⁵⁹Cu in the p3/2–f5/2–p1/2 shell model with a Gaussian force, spin 5/2

⁵⁹Cu is modelled as one proton and two neutrons outside an inert ⁵⁶Ni core, in the finite basis of the orbits 1p3/2, 0f5/2 and 1p1/2 at ε = 0, 0.8 and 1.1 MeV. They interact only through the force v exp(−r₁₂²/(0.6 b)²), for oscillator orbitals of length b, with v = −60, −60, 12 and 12 MeV in triplet-even, singlet-even, triplet-odd and singlet-odd states. Bound E, the lowest of the 32 levels with spin I = 5/2.

Bounds are rounded outwards (lower ones down, upper ones up). Gaps come from the printed numbers, and each set of other percentages is rounded to sum to 100%, counting any unlisted rest.

Diagonal elements of the interaction V, in MeV:
p3/2–p3/2, J = 0…3: −1.27, −0.75, −0.29, −1.03
p3/2–f5/2, J = 1…4: −1.26, −0.53, −0.32, −0.54 (T = 0) and 0.11, −0.06, 0.01, −0.42 (T = 1)
p3/2–p1/2, J = 1, 2: −1.33, −1.03 (T = 0) and 0.08, −0.66 (T = 1)
f5/2–f5/2, J = 0…5: −1.21, −0.72, −0.30, −0.49, −0.13, −0.99
f5/2–p1/2, J = 2, 3: −0.28, −0.79 (T = 0) and −0.38, 0.04 (T = 1)
p1/2–p1/2, J = 0, 1: −0.59, −0.82
Between J = 0 pairs in p3/2, f5/2, p1/2, V ≈ [−1.27, −0.58, −0.96; −0.58, −1.21, −0.38; −0.96, −0.38, −0.59].

Average over all determinants of protons (p3/2)¹, neutrons (p3/2)². Pair counts times means of the unrounded V, isospin 0 then 1, are 1.25·(−0.948) + 1.75·(−0.452) for p3/2–p3/2. With Σε = 0, this centroid, taken without regard to spin, is −1.98.

H is the sum over 3 pairs of V + (ε₁ + ε₂)/2, whose lowest eigenvalues, with their (J, T), are at least −1.987 (0, 1), −1.714 (1, 0), −1.143 (1, 0) and −1.041 (3, 0). So E ≥ 3·(−1.987) ≥ −5.97.

Minimizing ⟨H⟩ over two-body density matrices that obey necessary conditions gives a lower bound. Coupled to good angular momentum, the matrix has 63 entries, with ⟨I²⟩ = 35/4 (which fixes the spin only on average) and ⟨T²⟩ ≥ 3/4. D, Q and G require ⟨O†O⟩ ≥ 0 for O = aa, a†a† and a†a, and T1 and T2 require ⟨O†O + OO†⟩ ≥ 0 for a†a†a† and a†a†a, in blocks labelled by the rank and isospin of O. Where a row's optimum clearly violates a block not yet imposed, one is named.
conditions | blocks, largest size | E ≥ | gap | violated eigenvalue | time
D | 10, 5 | −4.49 | 78% | G(1, 0): −0.20 | 40 ms
DQ | 20, 5 | −4.49 | 78% | G(1, 0): −0.20 | 60 ms
DG | 22, 8 | −4.21 | 66% | T2(3/2, 1/2): −0.074 | 0.1 s
DQG | 32, 8 | −4.21 | 66% | T2(3/2, 1/2): −0.074 | 0.1 s
+T1 | 45, 22 | −4.21 | 66% | T2(3/2, 1/2): −0.074 | 0.2 s
+T2 | 60, 66 | −4.00 | 57% | – | 1 s
From above, diagonalization (79 states, 20 ms) gives −2.64. So −4.00 ≤ E ≤ −2.64 MeV, with the lower bound from the +T2 row, whose own certificate isn't printed. Gaps to that upper bound are shares of 2.37 MeV, the depth of V's lowest eigenvalue.

In the trial state, the DQG certificate's squares make up its gap of 1.57 MeV (G 52%, D 48%). Of its 12 G blocks, these matter most. Listed, from unrounded values, are the lowest eigenvalue at the DQ optimum, the MeV lost if the block is dropped, its squares' value in the trial state, and the main transitions in its leading square.
block | eigenvalue | loss | value | transitions
(1, 0) | −0.20 | 0.14 | 0.39 | 54% p1/2→p3/2, 29% p1/2→p1/2, 14% p3/2→p1/2
(2, 0) | −0.13 | 0.024 | 0.07 | 44% p1/2→p3/2, 24% f5/2→p1/2, 17% p1/2→f5/2
(1, 1) | −0.02 | 0.020 | 0.36 | 100% f5/2→f5/2

The orbits' occupations (uncertified), and the number of pairs in the fullest J = 0 isotriplet:
optimum | p3/2 | f5/2 | p1/2 | pairs
DQ | 1.57 | 1.05 | 0.38 | 2.20
DQG | 2.15 | 0.57 | 0.27 | 1.46
+T1 | 2.15 | 0.57 | 0.27 | 1.46
+T2 | 2.29 | 0.41 | 0.29 | 1.21
diagonalization | 1.62 | 1.03 | 0.35 | 0.54

The lowest level of each of these spins, with the same H, has these two lower bounds and upper bound:
I | DQG | +T2 | E ≤
1/2 | −4.64 | −4.55 | −3.75
3/2 | −4.54 | −4.40 | −4.13
5/2 | −4.21 | −4.00 | −2.64
7/2 | −3.59 | −3.39 | −2.62
9/2 | −2.72 | −2.58 | −1.26
11/2 | −1.65 | −1.57 | −1.15
13/2 | −0.37 | −0.33 | −0.32
These figures can't order I = 1/2 against I = 3/2. Above the I = 3/2 level, I = 5/2 lies at 0.13 to 1.76, I = 7/2 lies at 0.74 to 1.78 and I = 9/2 lies at 1.55 to 3.14 MeV, and I = 11/2 and 13/2 lie above it too. A mixture of the I = 3/2 and 13/2 trial states has the same ⟨I²⟩ as I = 5/2 and an energy of at most −3.70, so no further positivity condition could lift that spin's bound above that energy.